Sturmian bounds for H₆⁵⁺ as a piece of the triangular lattice

Nuclei 1–6, each of charge 1, are fixed in the xy plane at (0,0), (0,2), (1,1), (3,1), (4,0) and (4,2), with x in units of 0.75 and y in units of 0.75√3. An electron in ℝ³, at distances r₁, …, r₆ from them, has H = −½Δ − 1/r₁ − … − 1/r₆ in atomic units. We enclose its ground energy E.

Bounds are rounded outwards (lower ones down, upper ones up), and the ratios Mv/v up for E's lower bound and down for its upper one. Gaps and percentages of −E come from the printed bounds.

The point group D₂h makes the sites within {1,2,5,6} and {3,4} equivalent. The table gives the distances Rᵢⱼ, the potential of the other charges Zⱼ, and ⟨H⟩ (rounded up) in each nucleus's own 1s orbital. Distances, overlaps and matrices are shown rounded, but used unrounded.
site | to 1 | to 2 | to 3 | to 4 | to 5 | to 6 | Σ Zⱼ/Rᵢⱼ | 1s energy
1 | 0 | 2.60 | 1.5 | 2.60 | 3 | 3.97 | 2.02 | −2.41
3 | 1.5 | 1.5 | 0 | 1.5 | 2.60 | 2.60 | 2.77 | −3.00
Site 3 gives E ≤ −3.00, and merging all 6 units of charge gives E ≥ −18.

In the inner product of −½Δ + k²/2, k/rᵢ = Σₙ Pᵢₙ/n, where Pᵢₙ projects on the n² Sturmians of shell n about site i (hydrogen orbitals, all with exponent k). So H ≥ −k²/2 exactly when K = Σ ZᵢPᵢₙ/n is at most k (Birman–Schwinger). Past shell N, replacing 1/n by 1/(N+1) raises K and gives a lower bound on E, while replacing it by 0 gives an upper bound. As Σₙ Pᵢₙ = 1, either leaves a finite matrix.

For N = 1, K ≤ 3 + ½Σ ZᵢPᵢ₁, and that sum's nonzero eigenvalues are those of Mᵢⱼ = S(Rᵢⱼ)Zⱼ, with the overlap S(R) = (1+kR)e^(−kR). For a positive v, the top one lies between the least and greatest (Mv)ᵢ/vᵢ (Collatz–Wielandt). At k = 3.6, S(1.5) = 0.029, S(2.60) = 0.00090 and the rest are under 0.0005. Here are M, with its columns summed over equivalent sites, and a v:
M | 1,2,5,6 | 3,4 | v | Mv/v
1 | 1.001 | 0.030 | 1 | 1.031
3 | 0.060 | 1.029 | 1 | 1.089
So K ≤ 3 + 1.089/2 ≤ 3.6, and E ≥ −6.48.
For the upper bound, K ≥ Σ ZᵢPᵢ₁. At k = 1.67, S(1.5) = 0.286, S(2.60) = 0.070, S(3) = 0.040 and S(3.97) = 0.010. Here are M, with its columns summed over equivalent sites, and a v:
M | 1,2,5,6 | 3,4 | v | Mv/v
1 | 1.120 | 0.356 | 3 | 1.713
3 | 0.712 | 1.286 | 5 | 1.713
So K reaches 1.713 ≥ 1.67, and E ≤ −1.39445.

More shells, with k tuned, give these bounds in interval arithmetic. Only functions invariant under D₂h are needed, as the ground state is positive.
N | functions | tail 6/(N+1) | lower | upper | gap/(−E) | time
1 | 2 | 3 | −6.24 | −1.43 | 145% | 20 ms
2 | 7 | 2 | −4.00 | −2.11 | 57% | 10 ms
3 | 17 | 3/2 | −3.48 | −2.72 | 23% | 20 ms
4 | 33 | 6/5 | −3.37 | −3.10 | 8.2% | 20 ms
6 | 90 | 6/7 | −3.324 | −3.281 | 1.3% | 30 ms
8 | 190 | 2/3 | −3.317 | −3.299 | 0.54% | 70 ms
12 | 567 | 6/13 | −3.3122 | −3.3068 | 0.16% | 0.4 s
16 | 1260 | 6/17 | −3.3111 | −3.3087 | 0.073% | 2.2 s
18 | 1755 | 6/19 | −3.3109 | −3.3091 | 0.054% | 5.1 s
From N = 12 to 18 the gap falls like N^−2.7. The upper bound passes site 3's −3.00 by N = 4. An uncertified Ritz calculation in 294 Gaussians gives −3.3102.

A cut only misprices the weight beyond it. Here, uncertified, are the N = 18 trial state's weights ⟨Pᵢₙ⟩ in percent, the Gaussians' ⟨1/rᵢ⟩ = −∂E/∂Zᵢ, and the same derivative of the N = 2 lower bound.
site | n=1 | 2 | 3 | 4 | 5 | n>5 | ⟨1/rᵢ⟩ | at N=2
1 | 4.5 | 14.6 | 29.8 | 29.2 | 13.3 | 8.6 | 0.529 | 0.919
3 | 37.7 | 33.0 | 18.9 | 7.8 | 1.1 | 1.5 | 1.01 | 1.42
So ⟨−½Δ⟩ ≈ −3.310 + 4×0.529 + 2×1.01 ≈ 0.83. Cutting only some sites from 12 shells to 2 drops the lower bound from −3.313 to −3.837 for {1,2,5,6} (16% of −E) and −3.357 for {3,4} (1.3%).

Taking one nucleus away, with the others fixed, releases its repulsion less the rise in E:
removed | N | new E | repulsion lost | net energy released
1 | 10 | [−2.8483, −2.8412] | [2.0217, 2.0218] | [1.5520, 1.5610]
3 | 12 | [−2.5583, −2.5527] | [2.7698, 2.7699] | [2.0116, 2.0191]
Losing nucleus 3 provably releases most among these.